Bound states of a tree with seven attractive vertices and four leads

The wires are BE, EF, EH, FI, IJ of length 1; AC, AD, EG, IK, IL of length 2; AB, JM of length 3. Half-infinite leads start at A, F, G and H. A continuous ψ has the energy ∫ψ′² + Σαψ(vertex)², with α = −2 at E, F, G and J; α = −1 at A, B and H; α = 0 at I and L; α = 1 at C, D, K and M. Count the levels λ = −κ² below the continuum, and bound them.

Bounds on λ and κ are rounded outwards (lower ones down, upper ones up), and for the supersolution κ coth κℓ is rounded down and κ/sinh κℓ up. Percentages and factors come from the printed bounds, and are rounded up.

For given vertex values, named after the vertices, the least energy is approached with ψ linear on the wires and nearly constant on the leads:

A²/3 + B²/3 + 3C²/2 + 3D²/2 + 3E²/2 − 3G²/2 + 3I² − 2J²/3 + 3K²/2 + L²/2 + 4M²/3 − 2AB/3 − AC − AD − 2BE − 2EF − EG − 2EH − 2FI − 2IJ − IK − IL − 2JM/3
= (3/2)(C − A/3)² + (3/2)(D − A/3)² − (3/2)(G + E/3)² + (3/2)(K − I/3)² + (1/2)(L − I)² + (4/3)(M − J/4)² − (3/4)(J + 4I/3)² + (11/3)(I − 3F/11)² − (3/11)(F + 11E/3)² + (1/3)(B − A − 3E)² − (1/3)(A + 3E)² + (16/3)(E − 3H/16)² − (3/16)H².

With five negative squares, there are exactly five negative levels.

Cutting every wire at its midpoint lowers all levels, and forcing ψ = 0 at a vertex's neighbours raises the lowest. Either way, each attractive vertex is left at the centre of a star, whose κ solves one equation.

vertex | cut star | pinned star
A | κ[1 + 2 tanh(κ) + tanh(3κ/2)] = 1, κ ≤ 0.424 | unbound: Σ1/ℓ = 4/3 ≥ 1
B | κ[tanh(κ/2) + tanh(3κ/2)] = 1, κ ≤ 0.816 | unbound: Σ1/ℓ = 4/3 ≥ 1
E | κ[3 tanh(κ/2) + tanh(κ)] = 2, κ ≤ 0.961 | unbound: Σ1/ℓ = 7/2 ≥ 2
F | κ[1 + 2 tanh(κ/2)] = 2, κ ≤ 1.028 | unbound: Σ1/ℓ = 2 ≥ 2
G | κ[1 + tanh(κ)] = 2, κ ≤ 1.109 | κ[1 + coth(2κ)] = 2, κ ≥ 0.98
H | κ[1 + tanh(κ/2)] = 1, κ ≤ 0.739 | unbound: Σ1/ℓ = 1 ≥ 1
J | κ[tanh(κ/2) + tanh(3κ/2)] = 2, κ ≤ 1.304 | κ[coth(κ) + coth(3κ)] = 2, κ ≥ 0.787

So −1.71 ≤ λ₁ ≤ −0.960.

For given vertex values, the least energy plus κ²∫ψ² is a quadratic form. Its matrix Q has the diagonal α + κ×(leads) + Σκ coth κℓ and the off-diagonals −κ/sinh κℓ. At κ = 1.02, (κ coth κℓ, κ/sinh κℓ) is (1.324, 0.846) for ℓ = 1; (1.055, 0.270) for ℓ = 2; (1.024, 0.096) for ℓ = 3. Rounded down and applied to (1, 4, 1, 1, 6, 5, 22, 4, 3, 8, 1, 1, 1), Q gives

A: 3.154×1 − 0.096×4 − 0.270×(1 + 1) = 2.23
B: 1.348×4 − 0.096×1 − 0.846×6 = 0.22
C: 2.055×1 − 0.270×1 = 1.785
D: 2.055×1 − 0.270×1 = 1.785
E: 3.027×6 − 0.846×(4 + 5 + 4) − 0.270×22 = 1.224
F: 1.668×5 − 0.846×(6 + 3) = 0.726
G: 0.075×22 − 0.270×6 = 0.03
H: 1.344×4 − 0.846×6 = 0.3
I: 4.758×3 − 0.846×(5 + 8) − 0.270×(1 + 1) = 2.736
J: 0.348×8 − 0.846×3 − 0.096×1 = 0.15
K: 2.055×1 − 0.270×3 = 1.245
L: 1.055×1 − 0.270×3 = 0.245
M: 2.024×1 − 0.096×8 = 1.256

Such a positive vector with no negative row (a supersolution) makes Q positive semidefinite, so λ₁ ≥ −1.0404. In general Q has one negative pivot for each level below −κ². Take the pivots from A to M.

At κ = 1.009 they are 3.11, 1.33, 2.02, 2.02, 2.46, 1.35, 0.017, 0.216, 2.47, 0.041, 1.80, 0.769, 1.67, and at 1.008 the negative one is J's −2.8, so −1.0181 ≤ λ₁ ≤ −1.0160.
At κ = 0.93 they are 2.82, 1.21, 1.94, 1.94, 2.17, 1.13, −0.147, 0.912, 3.85, 0.014, 1.63, 0.558, 0.0062, and at 0.929 the negative ones are G's −0.15 and M's −0.80, so −0.8649 ≤ λ₂ ≤ −0.8630.
At κ = 0.74 they are 2.14, 0.921, 1.76, 1.76, 1.44, 0.513, −0.626, 0.049, −8.11, 0.037, 1.79, 0.793, 0.985, and at 0.739 the negative ones are G's −0.63, I's −10 and M's −0.51, so −0.5476 ≤ λ₃ ≤ −0.5461.
At κ = 0.192 they are 0.610, 0.218, 0.842, 0.291, −19.4, 0.267, −1.27, 0.246, −0.761, 0.679, 1.24, 0.174, 0.391, and at 0.191 the negative ones are E's −21, G's −1.3, I's −0.82 and M's −0.019, so −0.03687 ≤ λ₄ ≤ −0.03648.
At κ = 0.0986 they are 0.455, 0.109, −0.222, 13.3, 3.49, −0.180, −1.35, 0.273, −0.700, 0.770, 1.21, 0.133, 0.059, and at 0.0985 the negative ones are C's −0.22, F's −0.18, G's −1.4, I's −0.71 and M's −0.0032, so −0.009722 ≤ λ₅ ≤ −0.009702.

Against those upper bounds, κ² of the deepest cut stars overstates the binding energies by at most 68%, 43%, 94%, a factor of 26 and a factor of 69, and the supersolution, with κ set just above the numerical ground state's, overstates the first by at most 2.5%.

With R the inverse of the zero-energy form's matrix, changing one α by −1/Rᵥᵥ makes that form singular, and a level passes through zero.

vertex | α | Rᵥᵥ | the count becomes
A | −1 | −3 | 4 for α ≥ −2/3
B | −1 | 0 | 5 for every α
C | 1 | 1/3 | 6 for α < −2
D | 1 | 1/3 | 6 for α < −2
E | −2 | 0 | 5 for every α
F | −2 | −11/3 | 4 for α ≥ −19/11 ≈ −1.73
G | −2 | −2/3 | 4 for α ≥ −1/2
H | −1 | −16/3 | 4 for α ≥ −13/16 ≈ −0.813
I | 0 | 0 | 5 for every α
J | −2 | −4/3 | 4 for α ≥ −5/4
K | 1 | 2/3 | 6 for α < −1/2
L | 0 | 2 | 6 for α < −1/2
M | 1 | 2/3 | 6 for α < −1/2